The one-dimensional soft-Coulomb model of [He–He–H]⁺

Four electrons on a continuous line repel by w(r) = 1/√(r² + 0.25), in atomic units. Fixed nuclei of charges 2, 2 and 1 at x = −2.5, 0 and 2.5 attract each with v(x) = −2/√((x + 2.5)² + 0.25) − 2/√(x² + 0.25) − 1/√((x − 2.5)² + 0.25). E is the lowest singlet. Nuclear repulsion is not included.

Bounds, including those on v and orbital energies, are rounded outwards (lower ones down, upper ones up). Gaps come from the printed numbers.

Cutting the line at ±9 with Neumann conditions can only lower E, and v ≥ −0.616 outside. With one, two, three or four electrons out there, their repulsion dropped and the rest bounded as below, the energy is at least −9.435 − 0.616 = −10.051, −7.231 − 2 × 0.616 = −8.463, −3.973 − 3 × 0.616 = −5.821 or −4 × 0.616 = −2.464. So a lower bound for |x| < 9 holds on the whole line, up to −10.051.

At the nuclei, v(−2.5) = −4 − 2/√6.5 − 1/√25.25 = −4.983, v(0) = −2/√6.5 − 4 − 1/√6.5 = −5.177 and v(2.5) = −2/√25.25 − 2/√6.5 − 2 = −3.182. Inside the cuts, orbitals 1 to 6 have energies of at least −3.973, −3.658, −2.566, −2.180, −1.596, −1.162. Dropping w gives E ≥ −2 × 3.973 − 2 × 3.658 = −15.262.

A preliminary trial state gives E ≤ −10.95. Bazley's inequality w ≥ P[P(w + c)⁻¹P]⁻¹P − c holds for any projection P and shift c > 0. If P keeps the orbital products with energy under the cutoff −10.95 + 6c, all others stay at or above −10.95, and a finite matrix gives the bound. Projected singly, the pairs in the orbitals (1,1,2,2), even or odd under exchange, would trade means for harmonic means:
pair | number | ⟨w⟩ | 1/⟨1/(w + 0.05)⟩ − 0.05
(1,1) even | 1 | 1.091 | 0.803
(1,2) odd | 3 | 0.757 − 0.290 ≈ 0.467 | 0.419
(1,2) even | 1 | 0.757 + 0.290 ≈ 1.047 | 0.734
(2,2) even | 1 | 1.065 | 0.703
First order is about −15.262 + 1.091 + 3 × 0.467 + 1.047 + 1.065 ≈ −10.658. The cutoff −10.65 keeps 74 singlets and gives −11.068. The best trial state's main configurations in the first eight orbitals have these uncertified weights.
orbitals | energy | in that matrix's lowest state | in the best trial state
(1,1,2,2) | −2 × 3.973 − 2 × 3.658 = −15.262 | 0.6653 | 0.6166
(1,2,2,3) | −3.973 − 2 × 3.658 − 2.566 = −13.855 | 0.1340 | 0.1377
(1,1,2,3) | −2 × 3.973 − 3.658 − 2.566 = −14.170 | 0.0986 | 0.1200
(1,1,2,4) | −2 × 3.973 − 3.658 − 2.180 = −13.784 | 0.0788 | 0.0886
(1,2,2,4) | −3.973 − 2 × 3.658 − 2.180 = −13.469 | 0.0055 | 0.0082
(1,1,2,6) | −2 × 3.973 − 3.658 − 1.162 = −12.766 | 0.0033 | 0.0043
(1,2,3,6) | −3.973 − 3.658 − 2.566 − 1.162 = −11.359 | 0.0011 | 0.0019
all others | – | 0.0134 | 0.0227

Rayleigh–Ritz with walls at ±9 gives upper bounds, and gaps are relative to w's effect, 4.29.
c | cutoff | Neumann states | lower | upper | gap | time
0.05 | −10.65 | 74 | −11.07 | −10.95 | 2.8% | 0.11 s
0.3 | −9.15 | 215 | −11.019 | −10.964 | 1.3% | 0.18 s
0.7 | −6.75 | 868 | −10.991 | −10.970 | 0.49% | 0.84 s
So −10.991 ≤ E ≤ −10.970. Removing electrons in turn (the least spin is lowest, by Lieb–Mattis) leaves [He–He–H]²⁺ in [−9.4315, −9.4254], costing 1.5385 to 1.5656, then [He–He–H]³⁺ in [−7.23065, −7.23064], costing 2.19475 to 2.20086, then [He–He–H]⁴⁺ in [−3.97227, −3.97225], costing 3.25837 to 3.25840.

Moving the three nuclei gives:
spacings | nuclear repulsion | that plus E
1.5, 1.5 | 6w(1.5) + 2w(3) = 4.4523 | [−8.394, −8.369]
2, 2 | 6w(2) + 2w(4) = 3.4066 | [−8.344, −8.312]
2.5, 2.5 | 6w(2.5) + 2w(5) = 2.7514 | [−8.240, −8.218]
3, 3 | 6w(3) + 2w(6) = 2.3050 | [−8.184, −8.148]
4, 4 | 6w(4) + 2w(8) = 1.7379 | [−8.157, −8.089]